Frustrating spins 1 and 3/2 on a 6-site fragment of the face-centred cubic lattice

Site 1 has spin s = 3/2; sites 2…6 have spin s = 1. H = Σ J Sᵢ·Sⱼ over 8 bonds:
J = 1 on 1–2, 1–3, 2–5, 3–5, 4–5, 5–6
J = x on 2–4, 3–6
As x rises from 0, bound the first point x* at which the ground state's total spin changes.

Bounds are rounded outwards (lower ones down, upper ones up), and the intercepts and slopes of the states' lines are rounded up. Percentages come from the printed bounds.

Write H = A + xB. For x ≤ 0, Lieb–Mattis applies to the sublattices {1,5} and {2,3,4,6}, of spins 3/2 + 1 = 5/2 and 4×1 = 4, so S = 3/2. Let E be the lowest energy with S = 3/2, and F that of the other 6 sectors. Certified diagonalization (<0.1 s) gives, at x = 0:
S | multiplets | energy ≥ | slope ⟨B⟩ ≤
1/2 | 30 | −8.235 | 0.862
3/2 | 46 | −9.154 | 1.685
5/2 | 44 | −7.951 | 1.549
7/2 | 30 | −5.868 | 1.633
9/2 | 15 | −2.759 | 1.831
The 2 sectors left out have energy ≥ 1.573.

Split B into solvable pieces:
  S₂·S₄ ≥ −1×(1 + 1) = −2; likewise S₃·S₆
So B ≥ −2×2 = −4. By Weyl, F ≥ −8.235 − 4x while E's state at x = 0 gives E ≤ −9.153 + 1.685x, so x* ≥ 0.918/5.685 ≥ 0.161.

E and F are concave, so they lie above their chords and below their states' lines ⟨A⟩ + x⟨B⟩. The spin holds while one of E's lines is under F's chords, and has changed once one of F's lines is under E's chords. A coarse scan first finds the spin changed at x = 1.5, so start there.
x = 1.5: E ≥ −9.454 with line −5.783 − 2.447x, and F ≥ −9.485 (S = 1/2) with line −5.904 − 2.386x.
  −9.153 + 1.685x minus F's chord is −0.918 at 0 and 2.8595 at 1.5, so x* ≥ 1.5×0.918/3.7775 ≥ 0.36.
  −5.904 − 2.386x minus E's chord is 3.25 at 0 and −0.029 at 1.5, so x* ≤ 1.5×3.25/3.279 ≤ 1.49.
x = 1: E ≥ −8.462 with line −7.168 − 1.292x, and F ≥ −8.459 (S = 1/2) with line −6.804 − 1.654x.
  −9.153 + 1.685x minus F's chord is −0.918 at 0 and 0.991 at 1, so x* ≥ 1×0.918/1.909 ≥ 0.48.
  −5.904 − 2.386x minus E's chord is 0.172 at 1 and −0.029 at 1.5, so x* ≤ 1 + 0.5×0.172/0.201 ≤ 1.43.
x = 0.7: E ≥ −8.296 with line −8.467 + 0.246x, and F ≥ −8.048 (S = 1/2) with line −7.287 − 1.086x.
  [0, 0.7] is safe: at worst, where two of E's lines meet at 0.686/1.439, −8.349 < −8.108.
  [0.7, 1] is safe: at worst, at 1, −8.460 < −8.459.
  −7.168 − 1.292x minus F's chord is −0.001 at 1 and 0.379 at 1.5, so x* ≥ 1 + 0.5×0.001/0.38 ≥ 1.00.
x = 1.2: E ≥ −8.79 with line −6.477 − 1.926x, and F ≥ −8.825 (S = 1/2) with line −6.433 − 1.992x.
  −6.433 − 1.992x minus E's chord is 0.037 at 1 and −0.0334 at 1.2, so x* ≤ 1 + 0.2×0.037/0.0704 ≤ 1.11.
x = 1.05: E ≥ −8.5314 with line −6.9728 − 1.4842x, and F ≥ −8.5438 (S = 1/2) with line −6.712 − 1.7445x.
  −7.168 − 1.292x minus F's chord is −0.001 at 1 and 0.0192 at 1.05, so x* ≥ 1 + 0.05×0.001/0.0202 ≥ 1.002.
  −6.804 − 1.654x minus E's chord is 0.004 at 1 and −0.0093 at 1.05, so x* ≤ 1 + 0.05×0.004/0.0133 ≤ 1.016.
x = 1.01: E ≥ −8.475 with line −7.1284 − 1.3331x, and F ≥ −8.4754 (S = 1/2) with line −6.786 − 1.6726x.
  −7.1284 − 1.3331x minus F's chord is −0.0025 at 1 and 0.000569 at 1.01, so x* ≥ 1 + 0.01×0.0025/0.003069 ≥ 1.0081.
  −6.786 − 1.6726x minus E's chord is 0.0034 at 1 and −0.000326 at 1.01, so x* ≤ 1 + 0.01×0.0034/0.003726 ≤ 1.0092.

So 1.0081 ≤ x* ≤ 1.0092. The width is 0.11% of the lower end, and Weyl's bound reached 16% of that end. To first order in x, S = 1/2 would cross at (−8.235 + 9.154)/(1.685 − 0.862) ≈ 1.12. Classical spins start to cant near 0.500. Further diagonalization finds a ground state with S = 1/2 at x = 1.02 and 1.5; S = 3/2 at x = 2 and 3; S = 1/2 at x = 5 and 10.